Temple's bound for H₆⁵⁺ as a piece of the simple cubic lattice

Nuclei 1–6, each of charge 1, are fixed at (0,0,0), (0,0,1), (0,1,1), (1,0,1), (1,1,1) and (1,1,2), in units of 2.5. An electron in ℝ³, at distances r₁, …, r₆ from them, has H = −½Δ − 1/r₁ − … − 1/r₆ in atomic units. We enclose its ground energy E from a trial function's mean ⟨H⟩ and variance σ².

Bounds are rounded outwards (lower ones down, upper ones up), and gaps come from the printed numbers. Each basis's ⟨H⟩ and Eckart's numerator are rounded up, and ρ and Eckart's denominator down.

The point group C₂h makes the sites within {1,6}, {2,5} and {3,4} equivalent. The distances, which the sums use unrounded, are
site | to 1 | to 2 | to 3 | to 4 | to 5 | to 6 | others' charge/distance, summed | ⟨H⟩ in its 1s orbital
1 | 0 | 2.5 | 3.54 | 3.54 | 4.33 | 6.12 | 1.36 | −1.85
2 | 2.5 | 0 | 2.5 | 2.5 | 3.54 | 4.33 | 1.71 | −2.18
3 | 3.54 | 2.5 | 0 | 3.54 | 2.5 | 3.54 | 1.65 | −2.13

The ground state has no node, so the group leaves it unchanged, and all trial functions below are invariant too. If ρ is at most the next level of that symmetry, then ⟨(H−E)(H−ρ)⟩ ≥ 0, so E ≥ ⟨H⟩ − σ²/(ρ − ⟨H⟩) once ⟨H⟩ < ρ. Birman–Schwinger with N Sturmian shells on each of the 6 sites and a bounded tail certifies these floors under the first three such levels:
N | lowest | second | third | time
2 | −3.61 | −3.56 | −3.53 | 20 ms
4 | −2.56 | −2.13 | −2.04 | 20 ms
6 | −2.49 | −1.89 | −1.77 | 40 ms
8 | −2.48 | −1.84 | −1.72 | 0.1 s
12 | −2.47 | −1.83 | −1.70 | 1.4 s
13 | −2.466 | −1.821 | −1.689 | 2.3 s
So take ρ = −1.83.

As a first trial function u, add up
2e^(−0.5rᵢ²) + e^(−3rᵢ²) for i = 1,6;
10e^(−0.5rᵢ²) + 6e^(−3rᵢ²) for i = 2,5;
8e^(−0.5rᵢ²) + 5e^(−3rᵢ²) for i = 3,4.
With T = −½Δ and V = T − H, normalized u has ⟨T⟩ = 0.574, ⟨V⟩ = 2.945, ‖Tu‖² = 1.166, 2⟨Tu,Vu⟩ = 4.859 and ⟨V²⟩ = 9.746. So ⟨H⟩ is in [−2.372, −2.371] and σ² = ‖Hu‖² − ⟨H⟩² ≈ 1.166 − 4.859 + 9.746 − 5.625, from unrounded integrals, is at most 0.429, which gives E ≥ −2.372 − 0.429/0.541 ≥ −3.17.

Now give each site Gaussians with exponents 0.025×2.5ʲ, j = 0–31 for s, 1–10 for p, 1–6 for d and 2–4 for f, and keep their combinations of that symmetry; the interval integrals take 7.3 s. Temple uses the Ritz vector, and Lehmann's bound is Temple's maximized over the basis, which grows in j or in angular momentum, whichever gives the smaller σ². The split is the percentage of σ² within 0.12 of a site, from 0.12 to 1.2, and beyond 1.2 (uncertified).
basis | size | ⟨H⟩ | σ² ≤ | split | Temple | Lehmann | its gap/(−E)
s, j≤3 | 12 | −2.357 | 0.401 | 32/49/19 | −3.12 | −3.04 | 28%
s, j≤6 | 21 | −2.399 | 0.282 | 63/20/17 | −2.90 | −2.82 | 17%
s, j≤10 | 33 | −2.401 | 0.125 | 33/27/40 | −2.62 | −2.60 | 8.1%
sp, j≤10 | 83 | −2.4607 | 0.0432 | 82/5/13 | −2.530 | −2.524 | 2.6%
sp, j≤15 | 98 | −2.4607 | 0.0115 | 32/17/51 | −2.479 | −2.477 | 0.66%
spd, j≤15 | 152 | −2.46384 | 0.00387 | 94/2/4 | −2.4700 | −2.4698 | 0.24%
spd, j≤20 | 167 | −2.463849 | 0.000605 | 61/12/27 | −2.46481 | −2.46476 | 0.037%
spd, j≤25 | 182 | −2.463849 | 0.000274 | 15/25/60 | −2.46429 | −2.46424 | 0.016%
spdf, j≤25 | 215 | −2.4638932 | 6.41×10⁻⁵ | 60/17/23 | −2.463995 | −2.463986 | 0.0038%
spdf, j≤31 | 233 | −2.4638932 | 2.91×10⁻⁵ | 11/38/51 | −2.463940 | −2.463931 | 0.0015%
In the last row Temple's bound is 2.91×10⁻⁵/0.634 ≈ 4.6×10⁻⁵ under ⟨H⟩, and beats the Sturmian floor −2.466.

Raising the top exponent from 23283 to 2.3×10⁶ divides σ² by 6.4 and lifts Temple's bound by 0.0052, while the unrounded ⟨H⟩ moves by 6×10⁻⁹. A missing cusp costs variance in proportion to (charge × ψ)² at the site. The best ψ has |ψ| = 0.077 at {1,6}, |ψ| = 0.29 at {2,5} and |ψ| = 0.25 at {3,4}, which, counting every site, predicts shares of 4%, 55% and 41%; within 0.12 of the sites, the row spd, j≤15 has 4%, 54% and 42%.

Leaving out some of the 233 functions moves the two unrounded bounds as follows:
left out | ⟨H⟩ rises by | Lehmann falls by
j>10 | 5.5×10⁻⁶ | 0.051
exponents up to 0.0625 | 1.7×10⁻⁷ | 1.7×10⁻⁶
p | 0.0020 | 0.013
d | 0.0020 | 0.0050
f | 4.3×10⁻⁵ | 0.00025
those on {1,6} | 0.0018 | 0.0013
those on {2,5} | 0.027 | 0.047
those on {3,4} | 0.018 | 0.015

The second level's floor from N = 2, −3.56, is under E itself and can't serve as ρ. With ρ = −2.13 from N = 4, Temple's last gap would be 8.7×10⁻⁵ in place of 4.6×10⁻⁵. Ignoring symmetry, ρ couldn't exceed the first excited level, about −2.148 (uncertified), which would widen the gap at least 2.0-fold. Lehmann's method with two levels under ρ = −1.69 gives E ≥ −2.463924. Its floor for the second level of this symmetry, with the second Ritz value, puts that level in [−1.81436, −1.81413], which is [0.64953, 0.64980] above E. By Eckart's inequality, at most (⟨H⟩ − E)/(ρ − E) ≤ 3.1×10⁻⁵/0.633 ≤ 4.9×10⁻⁵ of the last Ritz vector's squared norm lies outside the true state. Altogether −2.463924 ≤ E ≤ −2.4638932.